A wire network of seven cells at flux 1/6 per square

1 1 2
3 4 ·
5 6 7

Equal digits mark the unit squares of one cell, and thin wires follow the cells' outlines. With f = 1/6 flux quanta per square, bound the lowest eigenvalue λ of (−i d/ds − a)², where a is the vector potential along a wire and junctions are Kirchhoff. In a superconductor, λ sets the Little–Parks shift of Tc.

Bounds are rounded outwards (lower ones down, upper ones up). Percentages come from the printed bounds.

From the picture's lower left corner, the junctions are at A(2, 3), B(0, 2), C(1, 2), D(2, 2), E(0, 1), F(1, 1), G(2, 1), H(1, 0), I(2, 0). A ring of length P whose flux is δ from an integer costs at least (2πδ/P)². Share out each wire's kinetic energy among rings:

cells enclosed | wires | P | flux | level | share | share×level ≥
2 | AD AD′ | 4 | 1/6 | π²/144 | 2/3 | 0.0456
7 | GI GI′ | 4 | 1/6 | π²/144 | 1/2 | 0.0342
1, 2 | AB AD′ BC CD | 8 | 1/2 | π²/64 | 1/3 | 0.0514
1, 3 | AB AD BE CD CF EF | 8 | 1/2 | π²/64 | 1/6 | 0.0257
1, 4 | AB AD BC CF DG FG | 8 | 1/2 | π²/64 | 1/6 | 0.0257
3, 5 | BC BE CF EH FH | 6 | 1/3 | π²/81 | 1/6 | 0.0203
5, 6 | EF EH FG GI HI | 6 | 1/3 | π²/81 | 1/3 | 0.0406
3, 4, 5 | BC BE CD DG EH FG FH | 8 | 1/2 | π²/64 | 1/6 | 0.0257
3, 4, 6 | BC BE CD DG EF FH GI HI | 8 | 1/2 | π²/64 | 1/6 | 0.0257
4, 6, 7 | CD CF DG FH GI′ HI | 8 | 1/2 | π²/64 | 1/6 | 0.0257
5, 6, 7 | EF EH FG GI′ HI | 8 | 1/2 | π²/64 | 1/3 | 0.0514

No wire's shares may exceed 1 in all, and each wire collects share×level from every ring through it. The phase θ is for later.

wire | cells beside it | ℓ | θ = 2πf∫x dy | share used | cost per probability
AB | 1 | 3 | 0 | 2/3 | 0.0514 + 0.0257 + 0.0257 = 0.1028
AD | 1, 2 | 1 | −2π/3 | 1 | 0.0456 + 0.0257 + 0.0257 = 0.0970
AD′ | 2 | 3 | −π | 1 | 0.0456 + 0.0514 = 0.0970
BC | 1, 3 | 1 | 0 | 1 | 0.0514 + 0.0257 + 0.0203 + 0.0257 + 0.0257 = 0.1488
BE | 3 | 1 | 0 | 2/3 | 0.0257 + 0.0203 + 0.0257 + 0.0257 = 0.0974
CD | 1, 4 | 1 | 0 | 1 | 0.0514 + 0.0257 + 0.0257 + 0.0257 + 0.0257 = 0.1542
CF | 3, 4 | 1 | −π/3 | 2/3 | 0.0257 + 0.0257 + 0.0203 + 0.0257 = 0.0974
DG | 4 | 1 | −2π/3 | 2/3 | 0.0257 + 0.0257 + 0.0257 + 0.0257 = 0.1028
EF | 3, 5 | 1 | 0 | 1 | 0.0257 + 0.0406 + 0.0257 + 0.0514 = 0.1434
EH | 5 | 2 | 0 | 1 | 0.0203 + 0.0406 + 0.0257 + 0.0514 = 0.1380
FG | 4, 6 | 1 | 0 | 1 | 0.0257 + 0.0406 + 0.0257 + 0.0514 = 0.1434
FH | 5, 6 | 1 | −π/3 | 2/3 | 0.0203 + 0.0257 + 0.0257 + 0.0257 = 0.0974
GI | 6, 7 | 1 | −2π/3 | 1 | 0.0342 + 0.0406 + 0.0257 = 0.1005
GI′ | 7 | 3 | −π | 1 | 0.0342 + 0.0257 + 0.0514 = 0.1113
HI | 6 | 1 | 0 | 1 | 0.0406 + 0.0257 + 0.0257 + 0.0514 = 0.1434

The cheapest wire bounds the whole, so λ ≥ 0.0970, set by AD and AD′. From above, London's trial state has constant modulus. If its phase winds (1, 0, 0, 0, 0, 0, 0) times around the cells, its loop currents 2πj obey Kirchhoff's equations, with lengths as resistances and winding − flux as the source:

6j₁ − j₂ − j₃ − j₄ = 1 − 1/3
−j₁ + 4j₂ = −1/6
−j₁ + 4j₃ − j₄ − j₅ = −1/6
−j₁ − j₃ + 4j₄ − j₆ = −1/6
−j₃ + 4j₅ − j₆ = −1/6
−j₄ − j₅ + 4j₆ − j₇ = −1/6
−j₆ + 4j₇ = −1/6

Thus j ≈ (0.0901, −0.0192, −0.0522, −0.0549, −0.0774, −0.0909, −0.0644), and Σj×(right side) ≈ 0.1199. Times 4π², over the total length 22, this gives λ ≤ 0.2152. The windings (0, 0, 0, 0, 0, 0, 0) give the next-lowest value, 0.2511.

Solving on each wire gives an exact count. The levels below k² number Σ⌊kℓ/π⌋ plus the negative pivots of the Hermitian matrix with diagonal Σ cot kℓ and off-diagonals −Σexp(iθ)/sin kℓ.

Here every kℓ is below π, so only the pivots count.

k | pivots, A to I | count
0.4255 | 2.81, 4.33, 5.26, 2.48, 3.46, 5.29, 3.38, 2.81, 0.00056 | 0
0.4256 | 2.81, 4.33, 5.26, 2.48, 3.46, 5.29, 3.37, 2.81, −0.0028 | 1

The count gives 0.181050 ≤ λ ≤ 0.181136. The rings reach 54% of that upper bound, and London's exceeds it by 19%.

The three methods at this and other fields:

flux f | rings' bound, best shares | λ | London's bound | windings
1/12 | 0.0353 | 0.0611 to 0.0612 | 0.0628 | (0, 0, 0, 0, 0, 0, 0)
1/6 | 0.100 | 0.181050 to 0.181136 | 0.216 | (1, 0, 0, 0, 0, 0, 0)
1/4 | 0.123 | 0.243 to 0.244 | 0.332 | (1, 0, 0, 0, 0, 0, 0)
1/3 | 0.0978 | 0.268 to 0.269 | 0.396 | (1, 0, 0, 0, 0, 1, 0)
5/12 | 0.0872 | 0.288 to 0.289 | 0.450 | (1, 0, 1, 0, 0, 1, 0)
1/2 | 0.154 | 0.295 to 0.296 | 0.500 | (1, 0, 0, 1, 1, 0, 1)